Bound states of a waveguide junction with four leads

↑ · · · · · A →
B C · · D · E ·
· F G H I · J ·
K L · · M N O P
↓ · · · · Q · ↓

A to Q are unit squares. Each arrow continues its row or column to infinity. With hard walls, bound the eigenvalues λₙ of −∇² below the continuum.

Bounds are rounded outwards (lower ones down, upper ones up). Gaps and binding energies come from the printed numbers.

The leads are 1 wide, so the continuum's edge is π² = 9.869604. Cutting off the leads and separating these pieces, with Neumann conditions on all sides that aren't entirely wall, can only lower any level that lies below the edge:

piece | size | hard on | levels/π²
A | 1×1 | left, top | (1/2)² + (1/2)² = 1/2; too high: (1/2)² + (3/2)² = 5/2
BC, KL | 2×1 | left, right | (1/2)² + 0 = 1/4; too high: 1 + 0 = 1
D | 1×1 | left, right, top | too high: 1 + (1/2)² = 5/4
EJ | 1×2 | left, right | too high: 1 + 0 = 1
F | 1×1 | left | (1/2)² + 0 = 1/4; too high: (1/2)² + 1 = 5/4
GH | 2×1 | bottom, top | too high: 0 + 1 = 1
I | 1×1 | right | (1/2)² + 0 = 1/4; too high: (1/2)² + 1 = 5/4
MNOP | 4×1 | left, right | (1/4)² + 0 = 1/16; (1/2)² + 0 = 1/4; (3/4)² + 0 = 9/16; too high: 1 + 0 = 1
Q | 1×1 | left, right, bottom | too high: 1 + (1/2)² = 5/4

With eight values below 1, at most eight levels lie there. Hard walls around AEJO give 17/16, too high to show binding.

Cut each lead off. A hard wall at the cut raises the levels. A Robin wall with the coefficient κ = √(t − ε), where t is that lead's threshold, can only lower any level that lies below the energy ε. With ε at the edge, finite elements (Lehmann–Goerisch from below, Ritz from above) bracket the count:

lead kept, in widths | Robin levels ≥ | hard levels ≤ | count | time
0 | 6.781, 6.990, 7.586, 7.817, 8.238, 8.624, 8.998, 10.52 | 7.047, 7.443, 7.891, 9.324, 10.08 | 4 to 7 | 1.1 s
1/2 | 6.950, 7.245, 7.738, 8.492, 8.825, 8.918, 9.339, 10.39 | 6.985, 7.317, 7.800, 9.072, 9.090, 9.799, 10.24 | 6 to 7 | 1.2 s
3/2 | 6.967, 7.280, 7.767, 8.698, 8.918, 9.143, 9.489, 10.18 | 6.970, 7.284, 7.772, 8.766, 8.954, 9.285, 9.696, 10.71 | 7 | 1.0 s

Putting ε at each level gives the lower bounds below, and trial tails that decay at the rate κ give the upper ones. Binding is the edge minus the upper bound.

n | κ | lower | upper | binding/edge | gap/binding
1 | 1.702 | 6.96865 | 6.96887 | 29.4% | 0.0076%
2 | 1.608 | 7.28190 | 7.28218 | 26.2% | 0.011%
3 | 1.448 | 7.76957 | 7.77001 | 21.3% | 0.021%
4 | 1.067 | 8.73014 | 8.73039 | 11.5% | 0.022%
5 | 0.966 | 8.93577 | 8.93604 | 9.46% | 0.029%
6 | 0.8154 | 9.20413 | 9.20439 | 6.74% | 0.039%
7 | 0.5522 | 9.56405 | 9.56449 | 3.09% | 0.14%

So exactly seven levels lie below the edge. The maps give the trial probabilities in percent (uncertified), with the sign of ψ, or ± where both signs matter.

n = 1, with 1% in the leads:
 ·  ·  ·  ·  ·  · <1  ·
<1 <1  ·  ·  1  · <1  ·
 · <1 <1  2  8  ·  5  ·
<1 <1  ·  · 12 33 28  5
 ·  ·  ·  ·  ·  5  ·  ·

n = 2, with 2% in the leads:
  ·   ·   ·   ·   ·   ·  <1   ·
 +5 +16   ·   ·  <1   ·  <1   ·
  · +45 +10  +1  <1   ·  <1   ·
 +5 +16   ·   ·  <1  <1  <1  <1
  ·   ·   ·   ·   ·  <1   ·   ·

n = 3, with 2% in the leads:
  ·   ·   ·   ·   ·   ·  <1   ·
 <1  <1   ·   ·  +5   ·  <1   ·
  ·  −1  <1 +10 +40   ·  −4   ·
 <1  <1   ·   · +12  ±2 −17  −7
  ·   ·   ·   ·   ·  <1   ·   ·

n = 4, with 18% in the leads (rounding makes the sum 99%):
  ·   ·   ·   ·   ·   ·  <1   ·
+22 +17   ·   ·  <1   ·  <1   ·
  ·  ±3  <1  <1  <1   ·  <1   ·
−22 −17   ·   ·  <1  <1  <1  <1
  ·   ·   ·   ·   ·  <1   ·   ·

n = 5, with 8% in the leads:
  ·   ·   ·   ·   ·   ·  −2   ·
 <1  <1   ·   ·  −3   ·  −2   ·
  ·  <1  −1  −6 −12   ·  −3   ·
 <1  <1   ·   ·  +4 +27  −9 −16
  ·   ·   ·   ·   ·  +7   ·   ·

n = 6, with 30% in the leads:
  ·   ·   ·   ·   ·   · +44   ·
 <1  <1   ·   ·  <1   · +20   ·
  ·  <1  <1  <1  <1   ·  +2   ·
 <1  <1   ·   ·  <1  +1  −1  −2
  ·   ·   ·   ·   ·  <1   ·   ·

n = 7, with 39% in the leads:
  ·   ·   ·   ·   ·   ·  <1   ·
+17  ±3   ·   ·  <1   ·  <1   ·
  · −12  −8  −1  <1   ·  <1   ·
+17  ±3   ·   ·  <1  <1  <1  <1
  ·   ·   ·   ·   ·  <1   ·   ·